First stop band for sound in a laminate of four layers

Longitudinal waves cross an infinite laminate of period 1, obeying −(p u′)′ = λ w u with λ = (2πν)². Its layers have thicknesses d = 0.2, 0.3, 0.2 and 0.3, moduli p = 5, 50, 4 and 1, and densities w = 12, 8, 3 and 1. Bound the frequencies ν₁ and ν₂ at the edges of the first gap.

Bounds are rounded outwards (lower ones down, upper ones up). Percentages come from the printed numbers, and those after “at least” are rounded down.

The edges are the two lowest antiperiodic eigenvalues λⱼ = 1/xⱼ, and by Hadamard's theorem the period's transfer matrix has (2 + tr T)/4 = Π(1 − λxⱼ). A layer with r = d/p, m = wd and φ² = λrm multiplies (u, pu′) by [[cos φ, r sin φ/φ], [−λm sin φ/φ, cos φ]]. The running product T is a power series with exact rational coefficients, shown here cut short and rounded:

through layer | r | m | T₁₁ | T₁₂ | T₂₁ | T₂₂
1 | 0.04 | 2.4 | 1 − 0.048λ + 0.000384λ² | 0.04 − 0.00064λ | −2.4λ + 0.0384λ² | 1 − 0.048λ + 0.000384λ²
2 | 0.006 | 2.4 | 1 − 0.0696λ + 0.0010032λ² | 0.046 − 0.0012304λ | −4.8λ + 0.17664λ² | 1 − 0.1512λ + 0.0025046λ²
3 | 0.05 | 0.6 | 1 − 0.3246λ + 0.0121167λ² | 0.096 − 0.0097304λ | −5.4λ + 0.2934λ² | 1 − 0.1938λ + 0.0056864λ²
4 | 0.3 | 0.3 | 1 − 1.9896λ + 0.13938λ² | 0.396 − 0.0766904λ | −5.7λ + 0.63828λ² | 1 − 0.2676λ + 0.018096λ²

The full, unrounded product has
(2 + tr T)/4 ≈ 1 − 0.5643 λ + 0.03936930 λ² − 0.001083459 λ³ + 1.593820×10⁻⁵ λ⁴ − 1.454706×10⁻⁷ λ⁵ + …

The xⱼ are the Green's operator's eigenvalues, all positive, and Newton's identities give its traces sₙ = Σ xⱼⁿ:
s₁ = Σr Σm/4 = 0.396×5.7/4 = 0.5643
s₂ ≈ 0.5643 s₁ − 0.03936930 × 2 ≈ 0.2396959
s₃ ≈ 0.5643 s₂ − 0.03936930 s₁ + 0.001083459 × 3 ≈ 0.1162947
s₄ ≈ 0.5643 s₃ − 0.03936930 s₂ + 0.001083459 s₁ − 1.593820×10⁻⁵ × 4 ≈ 0.05673608
s₅ ≈ 0.5643 s₄ − 0.03936930 s₃ + 0.001083459 s₂ − 1.593820×10⁻⁵ s₁ + 1.454706×10⁻⁷ × 5 ≈ 0.02768916

Since x₁ ≤ s₁, ν₁ ≥ 0.211 (Lyapunov, Krein). The ratio sₙ/sₙ₋₁ bounds x₁ from below, being a weighted mean of the xⱼ. Likewise the roots of (s₃ − xs₂)(s₅ − xs₄) = (s₄ − xs₃)² are Ritz values, and bound x₁ and x₂ from below. From these s₂ to s₅, x² − 0.518659x + 0.0149407 ≈ 0, so x₁ ≥ 0.48804 and x₂ ≥ 0.0306. Each leaves less of s₅ for the other: x₁⁵ + x₂⁵ ≤ s₅, with x₂ ≤ x₁, gives x₁ ≤ 0.48805 and x₂ ≤ 0.0731. The exact traces confirm all four. Without rounding, in terms of ν = 1/(2π√x), and ending at other traces, against a true gap of about 0.61925 (uncertified, from the roots of 2 + tr T):

last trace | ν₁ | ν₂ | share of the gap proved
1 | ≥ 0.211 | ≥ 0.299 | none
2 | [0.227, 0.245] | ≥ 0.322 | 12.4%
3 | [0.22780, 0.22850] | ≥ 0.445 | 35.0%
4 | [0.227817, 0.227836] | [0.571, 1.161] | 55.4%
5 | [0.2278186, 0.2278190] | [0.690, 0.910] | 74.6%
6 | [0.2278186, 0.2278187] | [0.764, 0.866] | 86.6%
7 | [0.2278186, 0.2278187] | [0.807, 0.854] | 93.5%
8 | [0.2278186, 0.2278187] | [0.830, 0.850] | 97.2%
9 | [0.2278186, 0.2278187] | [0.8406, 0.8479] | 99.0%

Nine traces take 18 ms and forbid 0.2278187 < ν < 0.8406, a band 115% as wide as its central frequency. By their upper bounds, the two edges supply at least 86% and 6.2% of s₁, and 99% and 0.037% of s₃. The travel time is Σ√(rm) ≈ 0.310 + 0.120 + 0.173 + 0.300, so Bragg's condition gives ν ≈ 0.554, inside the gap.